A bulk donor with uniaxial chiral spin–orbit coupling

In effective atomic units, H = ½p² + (σ_xp_x + σ_yp_y) + ½σ_zp_z − 1/r, with Pauli matrices σ. Enclose E, the lowest level with J_z = L_z + σ_z/2 = 1/2, in the 3D continuum.

Bounds are rounded outwards (lower ones down, upper ones up). Gaps and percentages come from the printed numbers.

Without the attraction, H₀ has the lowest band ½p² − √(p_x² + p_y² + (½p_z)²). Its minimum is at |p| = 1, where the energy is E₀ = −1²/2 = −0.5.

Absorbing the coupling into a matrix gauge field costs at most (0.25 + 1 + 1)/2, so the diamagnetic inequality gives E ≥ −0.5 − 1.125 = −1.625. Giving 0.245p² to the attraction puts its lowest level in this sector, n = 1, at −0.5/0.49. Then the band of H₀ − 0.245p² starts at −1²/1.02 = −50/51. Together, E ≥ −2.0009. From above, the trial function e^(−λr) with nℓ, m, spin = 1s, 0, ↑ has ⟨H⟩ = 0.5λ² − λ, and λ = 1 gives E ≤ −0.5.

To prove E ≥ ε, show that H − ε has no negative eigenvalue. For a share t of the kinetic energy, write H − ε = [t(p² + λ²)/2 − 1/r] + W. The bracket is diagonal in the Sturmians, which are Coulomb functions with the common exponent λ and ⟨1/r⟩ = 1, here times i^ℓ. Its entries are tλn − 1, with n = radial nodes + ℓ + 1, so only the first few are negative. If W ≥ 0, then W ≥ WP(PWP)⁻¹PW for any projector P (Aronszajn), and with P on a few Sturmians that leaves a finite matrix. For one function φ, with w = ⟨s, Wφ⟩ on each Sturmian s, the determinant changes sign, so that one negative eigenvalue is lifted, if ⟨φ, Wφ⟩ + Σw²/(tλn − 1) < 0. Sturmians left out of a table have w = 0.

Take t = 0.4, λ = 1.8 and ε = −1.49. Then the band of H₀ − 0.2p² starts at −1²/1.2 = −5/6. That is at least ε + tλ²/2 = −0.842, so W ≥ 0. For the single Sturmian φ with nℓ, m, spin = 1s, 0, ↑,
  Wφ = [1.08/r − 0.13 + (σ_xp_x + σ_yp_y) + ½σ_zp_z]φ.
The table has each operator's element between s and φ at λ = 1. By scaling, w is their sum with the weights −0.13/1.8 ≈ −0.072222, 1 and 0.5, plus 1.08 for s = φ.
s (nℓ, m, spin) | overlap | σ_xp_x + σ_yp_y | σ_zp_z | w | tλn − 1 | w²/(tλn − 1)
1s, 0, ↑ | 1 | 0 | 0 | 1.008 | −0.28 | −3.629
2s, 0, ↑ | −√2/2 | 0 | 0 | 0.05107 | 0.44 | 0.0059
2p, 1, ↓ | 0 | −1 | 0 | −1.000 | 0.44 | 2.273
2p, 0, ↑ | 0 | 0 | √2/2 | 0.3536 | 0.44 | 0.2842
The last column and ⟨φ, Wφ⟩ = 1.008 add up to −0.058 < 0. That lifts the bracket's only negative entry, so E ≥ −1.49.

A mixture φ = Σ c·s does better, at t = 0.34, λ = 1.8 and ε = −1.319. Then the band of H₀ − 0.17p² starts at −1²/1.32 = −25/33. That covers ε + tλ²/2 = −0.7682. With ⟨X⟩ for ⟨s, Xφ⟩ at λ = 1.8,
  w = ⟨s, Wφ⟩ = 1.188·n·c − 0.301⟨1⟩ + ⟨σ_xp_x + σ_yp_y⟩ + 0.5⟨σ_zp_z⟩.
s (nℓ, m, spin) | c | ⟨1⟩ | ⟨σ_xp_x + σ_yp_y⟩ | ⟨σ_zp_z⟩ | w | tλn − 1 | w²/(tλn − 1)
1s, 0, ↑ | 20 | 11.504 | −8.0000 | −2.1213 | 11.237 | −0.388 | −325.44
2s, 0, ↑ | −1 | −8.96785 | 0 | 0 | 0.32332 | 0.224 | 0.467
2p, 1, ↓ | 8 | 8.8889 | −20.000 | 0 | −3.6676 | 0.224 | 60.050
2p, 0, ↑ | −3 | −3.333333 | 0 | 14.14214 | 0.94640 | 0.224 | 3.9985
3s, 0, ↑ | 0 | 0.68041 | 4.6188 | 1.2247 | 5.0263 | 0.836 | 30.220
3p, 1, ↓ | 0 | −4.4444 | 1.4142 | 0 | 2.7520 | 0.836 | 9.0592
3p, 0, ↑ | 0 | 1.6667 | 0 | −1.0000 | −1.0017 | 0.836 | 1.20
3d, 1, ↓ | 0 | 0 | 4.24264 | −8.00000 | 0.24264 | 0.836 | 0.0704
3d, 0, ↑ | 0 | 0 | 6.5320 | −3.4641 | 4.8000 | 0.836 | 27.560
Here Σ cw = 192.2 and the last column sums to −192.8. Their total is negative, so E ≥ −1.319.

Now P takes all Sturmians with n ≤ N. The upper bound is Rayleigh–Ritz's in the same shells, with its own λ, and both are checked in interval arithmetic.
N | functions | λ | t | lower | upper | gap/binding | seconds, given λ
1 | 1 | 1.7 | 0.43 | −1.50 | −0.50 | 1.3 | 0.008
2 | 4 | 1.6 | 0.386 | −1.312 | −1.186 | 0.17 | 0.009
3 | 9 | 1.6 | 0.37 | −1.2709 | −1.242 | 0.038 | 0.008
5 | 25 | 1.6 | 0.367 | −1.26138 | −1.26063 | 9.9e-4 | 0.01
7 | 49 | 1.6 | 0.367 | −1.2611484 | −1.261131 | 2.3e-5 | 0.02
10 | 100 | 1.6 | 0.36 | −1.261143422 | −1.261143376 | 6.0e-8 | 0.02
λ and t are only roughly tuned in each row, so a row can do worse than an earlier bound. The binding energy obeys 0.761143376 ≤ E₀ − E ≤ 0.761143422, and relative gaps use its lower end. The earlier lower bounds fall short of the best upper one by 48% (diamagnetic inequality), 97.2% (shared kinetic energy), 30% (one-function projection) and 7.6% (mixture).

Perturbation theory from −1/2 adds −1.125 (ℓ = 1) at second order. Its total, −1.625, is below the best lower bound by 48% of the binding energy.

Keeping only the lowest angular momenta, at N = 7 and the same λ, with t searched afresh:
max ℓ | its weight in ψ at N = 10 (uncertified) | lower | upper
0 | 0.5997 | −1.49 | −0.49
1 | 0.3638 | −1.294 | −1.221
2 | 0.0292 | −1.2664 | −1.2521
3 | 0.0066 | −1.26173 | −1.26031
4 | 5.6e-4 | −1.261219 | −1.26098

The best Ritz function's moments (uncertified), with the first trial's in brackets, are ⟨1/r⟩ ≈ 1.23 (1.00), ⟨r⟩ ≈ 1.17 (1.50), ⟨σ_xp_x + σ_yp_y⟩ ≈ −1.21 (0), ⟨σ_zp_z⟩ ≈ −0.162 (0) and ⟨σ_z⟩ ≈ 0.302 (1.00).

Other levels, bounded the same way:
sector | level | lower | upper | level − E ≥ | ≤
J_z = 3/2 | 1 | −0.86670 | −0.86668 | 0.39444 | 0.39447
J_z = 5/2 | 1 | −0.74936 | −0.74935 | 0.51178 | 0.51180

Varying a factor on the coupling:
factor | E₀ | binding at least | at most
0.3 | −0.045 | 0.54720 | 0.54721
0.7 | −0.245 | 0.66990 | 0.66991
1 | −0.5 | 0.76114 | 0.76115
1.4 | −0.98 | 0.87010 | 0.87011